Bounds from concavity in the spinless t–V model on a two-dimensional net with triangles, four-rings, hexagons and four sites per cell at n = 1/2

Spinless fermions move on an infinite two-dimensional lattice with sites A, B, C and D in each cell. Each cell's bonds, with the far end's cell offset in brackets, are of five types:
  α: A–B, A–B(0,1)
  β: A–C
  γ: A–D, A–D(0,1)
  δ: B–C, C–B(0,1)
  ζ: C–A(1,0)
Coordination numbers are 6 for A, 4 for B and C, and 2 for D.

  H = Σ_bonds [−t T_ij + V q_i q_j],

with T_ij = c†_i c_j + h.c. and q_i = n_i − ½. Here t = 1 and V = 1. There are n = 1/2 fermions per site, or 2 per cell, and e is the ground-state energy per site. What do energy bounds at other values of V prove about w = ⟨∂H/∂V⟩ per site, in any ground state at V = 1?

Bounds on e and w are rounded outwards (lower ones down, upper ones up). Gaps come from the printed numbers.

Here w = 0.5⟨q_i q_j on α bonds⟩ + 0.25⟨q_i q_j on β bonds⟩ + 0.5⟨q_i q_j on γ bonds⟩ + 0.5⟨q_i q_j on δ bonds⟩ + 0.25⟨q_i q_j on ζ bonds⟩, averaged over equivalent terms. The ground state at V = 1 is a trial state at any other V, so e(V) ≤ e(1) + (V − 1)w. A lower bound at a larger V therefore limits w from below, and one at a smaller V from above.

Lower bounds come from Anderson's argument. In a symmetry-averaged state equivalent terms have equal means, so one cell of H − μ Σ q_i has the same mean as any cluster operator h with the same total coefficient for each type of term. That mean is at least the lowest level of h over all particle numbers. The coefficients are optimized on the sites C00 A10 B10 C10 D10 B11, and then on C01 A10 B10 C10 A11 B11 C11 D11 A12 B12 C12 D12 A21, in 5 s a point. Sites are named by position, so B10 is site B of cell (1,0). Upper bounds are from mean-field states or strips in matrix-product states of bond dimension up to 64. The gap between the two is given relative to the energy that the upper bound gains over uncorrelated sites, filled at random. These have energy 0.

At V = 1, with sites numbered from 1 as listed, the coefficients on six sites, at μ = −0.01, round to
  h = −2(T_23 + T_26)/2 − T_24 − 2 T_25 − 2(T_34 + T_46)/2 − T_12 + 2(q_2 q_3 + q_2 q_6)/2 + q_2 q_4 + 2 q_2 q_5 + 2(q_3 q_4 + q_4 q_6)/2 + q_1 q_2 + 0.01 q_2 + 0.01(q_3 + q_6)/2 + 0.08 q_1 − 0.07 q_4 + 0.01 q_5.
With 0, 1, 2, … fermions the lowest levels are about 1.98, −3.29, −4.761, −4.744, −4.760, −2.85, 2.02. The proved minimum gives e ≥ −4.7612/4 ≥ −1.191.

At V = 2, the coefficients on six sites, at μ = −0.13, round to
  h = −2(T_23 + T_26)/2 − T_24 − 2 T_25 − 2(T_34 + T_46)/2 − T_12 + 4(q_2 q_3 + q_2 q_6)/2 + 2 q_2 q_4 + 4 q_2 q_5 + 4(q_3 q_4 + q_4 q_6)/2 + 2 q_1 q_2 + 0.13 q_2 + 0.13(q_3 + q_6)/2 + 0.07 q_1 + 0.06 q_4 + 0.13 q_5.
The levels are about 3.74, −3.78, −5.660, −5.46, −5.656, −3.24, 4.26. The proved minimum gives e ≥ −5.6599/4 ≥ −1.415.

The table's other lower bounds, including all those on 13 sites, come from separate certificates that are not shown. Unless stated otherwise, what follows uses the better lower bound in each row.
V | lower bound, 6 sites | lower bound, 13 sites | upper bound | gap
0 | −1.013 | −0.868 | – | –
0.25 | −1.053 | −0.894 | – | –
0.5 | −1.096 | −0.923 | −0.863 | 7.0%
0.75 | −1.142 | −0.954 | – | –
1 | −1.191 | −0.989 | −0.911 | 8.6%
1.5 | −1.298 | −1.069 | – | –
2 | −1.415 | −1.167 | −1.090 | 7.1%
3 | −1.677 | −1.414 | – | –
4 | −1.966 | −1.717 | – | –

The chords from V = 1 are:
  to 0: w ≤ (−0.911 + 0.868) ≤ −0.043
  to 0.25: w ≤ (−0.911 + 0.894)/0.75 ≤ −0.022
  to 0.5: w ≤ (−0.911 + 0.923)/0.5 ≤ 0.024
  to 0.75: w ≤ (−0.911 + 0.954)/0.25 ≤ 0.172
  to 1.5: w ≥ (−1.069 + 0.911)/0.5 ≥ −0.316
  to 2: w ≥ (−1.167 + 0.911) ≥ −0.256
  to 3: w ≥ (−1.414 + 0.911)/2 ≥ −0.252
  to 4: w ≥ (−1.717 + 0.911)/3 ≥ −0.269
So −0.252 ≤ w ≤ −0.043, from V = 3 and 0. The trial state has −0.108 (uncertified). With six sites the range is −0.352 to 0.102. The short chord to 1.5 is not the best, and over so small a step the gap 0.078 amounts to 0.16 in w.

At V = 0.5 the best chords go to 2 and 0: w ≥ (−1.167 + 0.863)/1.5 ≥ −0.203 and w ≤ (−0.863 + 0.868)/0.5 ≤ 0.010, against −0.090 in the trial state.
At V = 2 the best chords go to 4 and 0.25: w ≥ (−1.717 + 1.090)/2 ≥ −0.314 and w ≤ (−1.090 + 0.894)/1.75 ≤ −0.112, against −0.244 in the trial state.
These two ranges overlap, so they do not prove that w changes at all. Concavity also fills in the table: e(1.25) is at least the average of −0.989 and −1.069, so at least −1.029, and at most −0.911 + 0.25 × (−0.043) ≤ −0.921.